The order of levels in a quadratic-plus-cubic potential in two dimensions

(a) A particle in two dimensions has H = −∇² + V with V = r³/2 + 9r² (ħ²/2m = 1). Let E(n, ℓ) be the level with n radial nodes and angular momentum ℓ ≥ 0. Place E(1, 0) among the nodeless levels E(0, ℓ).
(b) As in (a), with V = r³ + 9r².

Bounds are rounded outwards (lower ones down, upper ones up). Percentages come from the rounded numbers as printed.

(a) Sector ℓ = 0. Here ∇²ψ = ψ″ + ψ′/r, with weight r. The harmonic potential V₀ = 625r²/64 has levels eₙ = (25/8)(4n + 2). Since
  V − V₀ + 4/15 = r³/2 − 49r²/64 + 4/15 = (1/2)r(r − 1)² + (15/64)(r − 16/15)² ≥ 0
min–max gives E(1, 0) ≥ 75/4 − 4/15 = 1109/60.

Take φ = r² e^(−4r) and the orthogonal χ = (r − 3/4)φ. Matrix elements are taken as (g, Hh) = ∫(g′h′ + Vgh). Averaging over the normalized φ², ⟨rⁿ⁺¹⟩/⟨rⁿ⟩ = (n + 6)/8, so ⟨1/r²⟩ = 16/5, ⟨1/r⟩ = 8/5, ⟨r⟩ = 3/4, ⟨r²⟩ = 21/32, ⟨r³⟩ = 21/32, ⟨r⁴⟩ = 189/256 and ⟨r⁵⟩ = 945/1024. Then
  (φ, Hφ) = ⟨r³/2 + 9r² + 16 − 16/r + 4/r²⟩ = 21/64 + 189/32 + 16 − 128/5 + 64/5 = 3019/320
  (φ, Hχ) = ⟨r⁴/2 + 69r³/8 − 27r²/4 + 16r − 32 + 18/r − 3/r²⟩ = 189/512 + 1449/256 − 567/128 + 12 − 32 + 144/5 − 48/5 = 2047/2560
  (χ, Hχ) = ⟨r⁵/2 + 33r⁴/4 − 423r³/32 + 337r²/16 − 48r + 48 − 18/r + 9/(4r²)⟩ = 945/2048 + 6237/1024 − 8883/1024 + 7077/512 − 36 + 48 − 144/5 + 36/5 = 21501/10240
  ‖χ‖² = ⟨r² − 3r/2 + 9/16⟩ = 21/32 − 9/8 + 9/16 = 3/32
The Ritz values solve (E − 3019/320)(E − 7167/320) = 4190209/614400, so E(0, 0) ≤ 5093/320 − √((1037/160)² + 4190209/614400) < 8.93 and E(1, 0) ≤ 5093/320 + √((1037/160)² + 4190209/614400) < 22.91.

Sector ℓ = 1, where ψ = rf(r) times a harmonic and the weight is r³. The state f = e^(−a²r²/2) has ⟨rⁿ⁺²⟩/⟨rⁿ⟩ = (n + 4)/(2a²) and ⟨r⟩ = 3√π/(4a), and kinetic energy 2a². So ⟨H⟩ = 2a² + 15√π/(16a³) + 18/a², which has a minimum near a = 1.77, and a = 5/3 gives E(0, 1) ≤ 50/9 + 81√π/400 + 162/25 < 12.40.

Sector ℓ = 3, where ψ = r³f(r) times a harmonic and the weight is r⁷. Here H ≥ inf U with U = V + div W − W² and div W = W′ + 7W/r. For W = 25r/8,
  div W = 25 and W² = 625r²/64
  U = r³/2 − 49r²/64 + 25
  U − 371/15 = r³/2 − 49r²/64 + 4/15 = (1/2)r(r − 1)² + (15/64)(r − 16/15)² ≥ 0
so E(0, 3) ≥ 371/15 > 24.73.

So E(0, 1) < E(1, 0) < E(0, 3), with 18.48 ≤ E(1, 0) ≤ 22.91, a width of 36% of its numerical height above E(0, 0). These bounds don't place E(0, 2). Numerically (uncertified), E(1, 0) ≈ 18.586, E(0, 0) ≈ 6.125, E(0, 1) ≈ 12.311, E(0, 2) ≈ 18.541 and E(0, 3) ≈ 24.808.

(b) Sector ℓ = 0. Here ∇²ψ = ψ″ + ψ′/r, with weight r. The harmonic potential V₀ = 169r²/16 has levels eₙ = (13/4)(4n + 2). Since
  V − V₀ + 23/40 = r³ − 25r²/16 + 23/40 = (r − 1)²(r + 1/8) + (5/16)(r − 6/5)² ≥ 0
min–max gives E(1, 0) ≥ 39/2 − 23/40 = 757/40.

Take φ = r² e^(−5r) and the orthogonal χ = (r − 3/5)φ. Averaging over the normalized φ², ⟨rⁿ⁺¹⟩/⟨rⁿ⟩ = (n + 6)/10, so ⟨1/r²⟩ = 5, ⟨1/r⟩ = 2, ⟨r⟩ = 3/5, ⟨r²⟩ = 21/50, ⟨r³⟩ = 42/125, ⟨r⁴⟩ = 189/625 and ⟨r⁵⟩ = 189/625. Then
  (φ, Hφ) = ⟨r³ + 9r² + 25 − 20/r + 4/r²⟩ = 42/125 + 189/50 + 25 − 40 + 20 = 2279/250
  (φ, Hχ) = ⟨r⁴ + 42r³/5 − 27r²/5 + 25r − 40 + 18/r − 12/(5r²)⟩ = 189/625 + 1764/625 − 567/250 + 15 − 40 + 36 − 12 = −179/1250
  (χ, Hχ) = ⟨r⁵ + 39r⁴/5 − 261r³/25 + 706r²/25 − 60r + 48 − 72/(5r) + 36/(25r²)⟩ = 189/625 + 7371/3125 − 10962/3125 + 7413/625 − 36 + 48 − 144/5 + 36/5 = 4419/3125
  ‖χ‖² = ⟨r² − 6r/5 + 9/25⟩ = 21/50 − 18/25 + 9/25 = 3/50
The Ritz values solve (E − 2279/250)(E − 2946/125) = 32041/93750, so E(0, 0) ≤ 8171/500 − √((3613/500)² + 32041/93750) < 9.10 and E(1, 0) ≤ 8171/500 + √((3613/500)² + 32041/93750) < 23.60.

Sector ℓ = 1, where ψ = rf(r) times a harmonic and the weight is r³. The state f = e^(−a²r²/2) has ⟨rⁿ⁺²⟩/⟨rⁿ⟩ = (n + 4)/(2a²) and ⟨r⟩ = 3√π/(4a), and kinetic energy 2a². So ⟨H⟩ = 2a² + 15√π/(8a³) + 18/a², which has a minimum near a = 1.80, and a = 7/4 gives E(0, 1) ≤ 49/8 + 120√π/343 + 288/49 < 12.63.

Sector ℓ = 3, where ψ = r³f(r) times a harmonic and the weight is r⁷. Here H ≥ inf U with U = V + div W − W² and div W = W′ + 7W/r. For W = 13r/4,
  div W = 26 and W² = 169r²/16
  U = r³ − 25r²/16 + 26
  U − 127/5 = r³ − 25r²/16 + 3/5 = r(r − 1)² + (7/16)(r − 8/7)² + 1/35 ≥ 0
so E(0, 3) ≥ 127/5 = 25.4.

So E(0, 1) < E(1, 0) < E(0, 3), with 18.92 ≤ E(1, 0) ≤ 23.60, a width of 36% of its numerical height above E(0, 0). These bounds don't place E(0, 2). Numerically (uncertified), E(1, 0) ≈ 19.136, E(0, 0) ≈ 6.244, E(0, 1) ≈ 12.605, E(0, 2) ≈ 19.049 and E(0, 3) ≈ 25.563.